A lower bound worked in full for H₂CGeH, (3e, 3o)

The model geometry is C1, with these bond lengths in Å: Ge–C 1.90; C–H1 1.09; C–H2 1.09; Ge–H3 1.59. Angles: H1–C–Ge 121°, H2–C–Ge 123°, H3–Ge–C 97°. Dihedrals: H1–C–Ge–H3 42°, H2–C–Ge–H3 −156°. H is the Coulomb Hamiltonian of 3 electrons in the 3 natural orbitals of a doublet CASSCF/cc-pVDZ solution, with 19 inner orbitals kept full.

Orbitals (main atomic weights):
1: on Ge; Ge 4s 50%, Ge 4p 42%
2: π(Ge–C); C 2p 76%, Ge 4p 18%
3: π*(Ge–C); Ge 4p 76%, C 2p 13%, non-valence 10%

With E_pq = Σ_σ a†_pσ a_qσ, and leaving out the constant energy of the nuclei and inner orbitals, H = Σ h_pq E_pq + ½ Σ (pq|rs)(E_pq E_rs − δ_qr E_ps). The integrals below, rounded to whole millihartrees (mEh), define this finite model, whose lower bounds say nothing about the continuum. Those not related to them by permutation symmetry are zero.
h₁₁ = −1007, h₂₂ = −839, h₃₃ = −761, h₁₂ = −6, h₁₃ = 10, h₂₃ = −48
(11|11) = 399, (22|22) = 427, (33|33) = 376, (11|22) = 257, (11|33) = 365, (22|33) = 274
(12|12) = 32, (13|13) = 79, (23|23) = 48
(11|12) = 35, (11|13) = −17, (11|23) = 34, (12|13) = 10, (12|22) = −48, (12|23) = 33, (12|33) = 22, (13|22) = 26, (13|23) = 5, (13|33) = −14, (22|23) = −64, (23|33) = 33

Enclose its lowest doublet energy E by a trial state and a certificate short enough to check.

Energy bounds are rounded outwards (lower ones down, upper ones up), and floors on eigenvalues and the certificate's constant are rounded down. Gaps come from the printed energies.

The determinant Φ with occupations |210⟩ has E₀ = 2h₁₁ + h₂₂ + (11|11) + 2(11|22) − (12|12) = −1972. These orthogonal functions have its spin:
E₃₁²Φ/2, with coupling to Φ (13|13) = 79, lies −2h₁₁ + 2h₃₃ − (11|11) + (33|33) − 2(11|22) + 2(22|33) + (12|12) − (23|23) = 487 above it
E₃₂E₂₁Φ, with squared norm 2 and coupling to Φ h₁₃ + (11|13) + (12|23) + (13|22) = 52
E₂₁E₃₁Φ, with coupling to Φ (12|13) = 10
On Φ and these, H − E₀ has the lower triangle [0; 79, 487; 52, −44, 507; 10, −79, 42, 460]. The coefficients 1, −0.17, −0.11, −0.04 give E ≤ −1972 − 20.5054/1.0547 ≤ −1991.44. Full CI, which is numerically exact, gives E ≤ −1993.930, so the correlation energy E₀ − E is 21.930 mEh.

On 3 electrons, H is a sum over pairs of K = (h + h′)/2 + v, where h and h′ act on the pair's two electrons and v is their repulsion. A doublet has on average 1.5 singlet and 1.5 triplet pairs. Each costs at least K's lowest eigenvalue for its spin (the D condition). The normalized pair 11 has 2×(−1007)/2 + 399 = −608.0, and 12 has (−1007 − 839)/2 + 257 ± 32. Here are K's blocks, as rounded lower triangles, each with a floor on its eigenvalues that was proved by exact elimination.
Singlet 11, 12, 13, 22, 23, 33: [−608.0; 45.3, −634.0; −17.0, 20.0, −440.0; 32.0, −72.1, 46.7, −412.0; 14.1, 64.0, 24.0, −124.5, −478.0; 79.0, 7.1, −12.7, 48.0, 12.7, −385.0] ≥ −697.3
Triplet 12, 13, 23: [−698.0; 0, −598.0; 2.0, 14.0, −574.0] ≥ −698.1
So E ≥ −1.5×697.3 − 1.5×698.1 = −2093.1, a gap of 452% of the correlation energy.

Holes give the Q condition. The full shell has the Fock elements F₁₁ = −1007 + 399 + 2×257 − 32 + 2×365 − 79 = 525, F₂₂ = −839 + 427 + 2×257 − 32 + 2×274 − 48 = 570, F₃₃ = −761 + 376 + 2×365 − 79 + 2×274 − 48 = 766, F₁₂ = 20, F₁₃ = −2 and F₂₃ = −21, and the energy tr(h + F) = −746. Its 3 holes have −F for h and the same repulsion, and form 1.5 singlet and 1.5 triplet pairs.
Singlet 11, 12, 13, 22, 23, 33: [−126.0; 35.4, −258.5; −22.6, 54.5, −201.5; 32.0, −82.0, 46.7, −143.0; 14.1, 60.0, 17.0, −75.7, −346.0; 79.0, 7.1, −18.4, 48.0, 61.5, −390.0] ≥ −466.0
Triplet 12, 13, 23: [−322.5; 34.5, −359.5; 6.0, 7.0, −442.0] ≥ −442.7
So E ≥ −746 − 1.5×466.0 − 1.5×442.7 ≥ −2109.1, a gap of 525%.

Subtracting squares first does better. Let γ_pq = ⟨E_pq⟩ and Γ_pq,rs = Σ_στ ⟨a†_pσ a†_qτ a_sτ a_rσ⟩ = Γ_qp,sr = Γ_rs,pq in a real state, so that ⟨H⟩ = Σ h_pq γ_pq + ½ Σ (pr|qs) Γ_pq,rs. ‖B‖² is ⟨B†B⟩ summed over any spin components, and P†_pq = a†_p↑a†_q↓ + a†_q↑a†_p↓ (one term if p = q).
s₁ = ‖P†₁₁ + 0.22P†₃₃ + 0.09P†₁₂ − 0.05P†₁₃‖² = 1.0696 − 1.0106γ₁₁ − 0.0081γ₂₂ − 0.0509γ₃₃ − 0.18γ₁₂ + 0.122γ₁₃ + 0.009γ₂₃ + 0.5Γ₁₁,₁₁ + 0.0081Γ₁₂,₁₂ + 0.0081Γ₁₂,₂₁ + 0.0025Γ₁₃,₁₃ + 0.0025Γ₁₃,₃₁ + 0.0242Γ₃₃,₃₃ + 0.18Γ₁₁,₁₂ − 0.1Γ₁₁,₁₃ + 0.22Γ₁₁,₃₃ − 0.009Γ₁₂,₁₃ − 0.009Γ₁₂,₃₁ + 0.0396Γ₁₂,₃₃ − 0.022Γ₁₃,₃₃
s₂ = ‖P†₁₂ − 0.73P†₂₂ + 0.21P†₂₃‖² = 2.6211 − γ₁₁ − 1.577γ₂₂ − 0.0441γ₃₃ + 1.46γ₁₂ − 0.42γ₁₃ + 0.3066γ₂₃ + Γ₁₂,₁₂ + Γ₁₂,₂₁ + 0.26645Γ₂₂,₂₂ + 0.0441Γ₂₃,₂₃ + 0.0441Γ₂₃,₃₂ − 1.46Γ₁₂,₂₂ + 0.42Γ₁₂,₂₃ + 0.42Γ₁₂,₃₂ − 0.3066Γ₂₂,₂₃
s₃ = ‖P†₂₂ + 0.23P†₁₁ + 0.05P†₃₃‖² = 1.0554 − 0.0529γ₁₁ − γ₂₂ − 0.0025γ₃₃ + 0.02645Γ₁₁,₁₁ + 0.5Γ₂₂,₂₂ + 0.00125Γ₃₃,₃₃ + 0.23Γ₁₁,₂₂ + 0.0115Γ₁₁,₃₃ + 0.05Γ₂₂,₃₃
s₄ = ‖P†₁₃ + 0.21P†₁₂ + 0.03P†₁₁ + 0.02P†₃₃‖² = 2.0895 − 1.045γ₁₁ − 0.0441γ₂₂ − 1.0004γ₃₃ − 0.0126γ₁₂ − 0.1γ₁₃ − 0.42γ₂₃ + 0.00045Γ₁₁,₁₁ + 0.0441Γ₁₂,₁₂ + 0.0441Γ₁₂,₂₁ + Γ₁₃,₁₃ + Γ₁₃,₃₁ + 0.0002Γ₃₃,₃₃ + 0.0126Γ₁₁,₁₂ + 0.06Γ₁₁,₁₃ + 0.0006Γ₁₁,₃₃ + 0.42Γ₁₂,₁₃ + 0.42Γ₁₂,₃₁ + 0.0084Γ₁₂,₃₃ + 0.04Γ₁₃,₃₃
s₅ = ‖P†₂₂ + 0.7P†₁₂ + 0.15P†₂₃‖² = 2.025 − 0.49γ₁₁ − 1.5125γ₂₂ − 0.0225γ₃₃ − 1.4γ₁₂ − 0.21γ₁₃ − 0.3γ₂₃ + 0.49Γ₁₂,₁₂ + 0.49Γ₁₂,₂₁ + 0.5Γ₂₂,₂₂ + 0.0225Γ₂₃,₂₃ + 0.0225Γ₂₃,₃₂ + 1.4Γ₁₂,₂₂ + 0.21Γ₁₂,₂₃ + 0.21Γ₁₂,₃₂ + 0.3Γ₂₂,₂₃

In ⟨H⟩ − 187.3s₁ − 60.6s₂ − 132.6s₃ − 48s₄ − 2.4s₅, these coefficients change:
constant: −1.0696×187.3 − 2.6211×60.6 − 1.0554×132.6 − 2.0895×48 − 2.025×2.4 ≥ −604.28
γ₁₁: −1007 + 1.0106×187.3 + 60.6 + 0.0529×132.6 + 1.045×48 + 0.49×2.4 ≈ −698.76
γ₂₂: −839 + 0.0081×187.3 + 1.577×60.6 + 132.6 + 0.0441×48 + 1.5125×2.4 ≈ −603.57
γ₃₃: −761 + 0.0509×187.3 + 0.0441×60.6 + 0.0025×132.6 + 1.0004×48 + 0.0225×2.4 ≈ −700.39
γ₁₂: −12 + 0.18×187.3 − 1.46×60.6 + 0.0126×48 + 1.4×2.4 ≈ −62.8
γ₁₃: 20 − 0.122×187.3 + 0.42×60.6 + 0.1×48 + 0.21×2.4 ≈ 27.91
γ₂₃: −96 − 0.009×187.3 − 0.3066×60.6 + 0.42×48 + 0.3×2.4 ≈ −95.39
Γ₁₁,₁₁: 199.5 − 0.5×187.3 − 0.02645×132.6 − 0.00045×48 ≈ 102.32
Γ₁₂,₁₂: 257 − 0.0081×187.3 − 60.6 − 0.0441×48 − 0.49×2.4 ≈ 191.59
Γ₁₂,₂₁: 32 − 0.0081×187.3 − 60.6 − 0.0441×48 − 0.49×2.4 ≈ −33.41
Γ₁₃,₁₃: 365 − 0.0025×187.3 − 48 ≈ 316.53
Γ₁₃,₃₁: 79 − 0.0025×187.3 − 48 ≈ 30.53
Γ₂₂,₂₂: 213.5 − 0.26645×60.6 − 0.5×132.6 − 0.5×2.4 ≈ 129.85
Γ₂₃,₂₃: 274 − 0.0441×60.6 − 0.0225×2.4 ≈ 271.27
Γ₂₃,₃₂: 48 − 0.0441×60.6 − 0.0225×2.4 ≈ 45.27
Γ₃₃,₃₃: 188 − 0.0242×187.3 − 0.00125×132.6 − 0.0002×48 ≈ 183.29
Γ₁₁,₁₂: 70 − 0.18×187.3 − 0.0126×48 ≈ 35.68
Γ₁₁,₁₃: −34 + 0.1×187.3 − 0.06×48 = −18.15
Γ₁₁,₂₂: 32 − 0.23×132.6 ≈ 1.5
Γ₁₁,₃₃: 79 − 0.22×187.3 − 0.0115×132.6 − 0.0006×48 ≈ 36.24
Γ₁₂,₁₃: 68 + 0.009×187.3 − 0.42×48 ≈ 49.53
Γ₁₂,₂₂: −96 + 1.46×60.6 − 1.4×2.4 ≈ −10.88
Γ₁₂,₂₃: 66 − 0.42×60.6 − 0.21×2.4 ≈ 40.04
Γ₁₂,₃₁: 20 + 0.009×187.3 − 0.42×48 ≈ 1.53
Γ₁₂,₃₂: 52 − 0.42×60.6 − 0.21×2.4 ≈ 26.04
Γ₁₂,₃₃: 10 − 0.0396×187.3 − 0.0084×48 ≈ 2.18
Γ₁₃,₃₃: −28 + 0.022×187.3 − 0.04×48 ≈ −25.8
Γ₂₂,₂₃: −128 + 0.3066×60.6 − 0.3×2.4 ≈ −110.14
Γ₂₂,₃₃: 48 − 0.05×132.6 = 41.37
Sharing each, unrounded, among its equal moments gives new integrals, and a new K.
Singlet 11, 12, 13, 22, 23, 33: [−494.12; 3.03, −492.99; −2.97, 1.68, −352.51; 1.50, −29.90, 46.67, −343.86; 14.14, 40.02, 11.30, −111.60, −335.43; 36.24, 1.54, −8.38, 41.37, 12.95, −333.81] ≥ −502.74
Triplet 12, 13, 23: [−426.17; 0.15, −413.58; 0.02, 1.30, −425.98] ≥ −426.18
So E ≥ −604.28 − 1.5×502.74 − 1.5×426.18 = −1997.66, a gap of 17%, and with the short trial state −1997.66 ≤ E ≤ −1991.44.

What each square buys, with the weights optimized afresh each time:
square | E ≥ with those up to it | E ≥ with all but it
s₁ | −2068.1 | −2042.3
s₂ | −2022.1 | −2058.3
s₃ | −2002.4 | −2022.1
s₄ | −1997.9 | −2002.4
s₅ | −1997.7 | −1997.9

A semidefinite program over all squares of aa, a†a† and a†a (DQG) certifies −1995.260 (a gap of 6.1%, in 0.02 s). Adding T1 and T2′, the sums of two squares of cubic operators whose three-electron terms cancel, gives −1993.931 (exact but for rounding).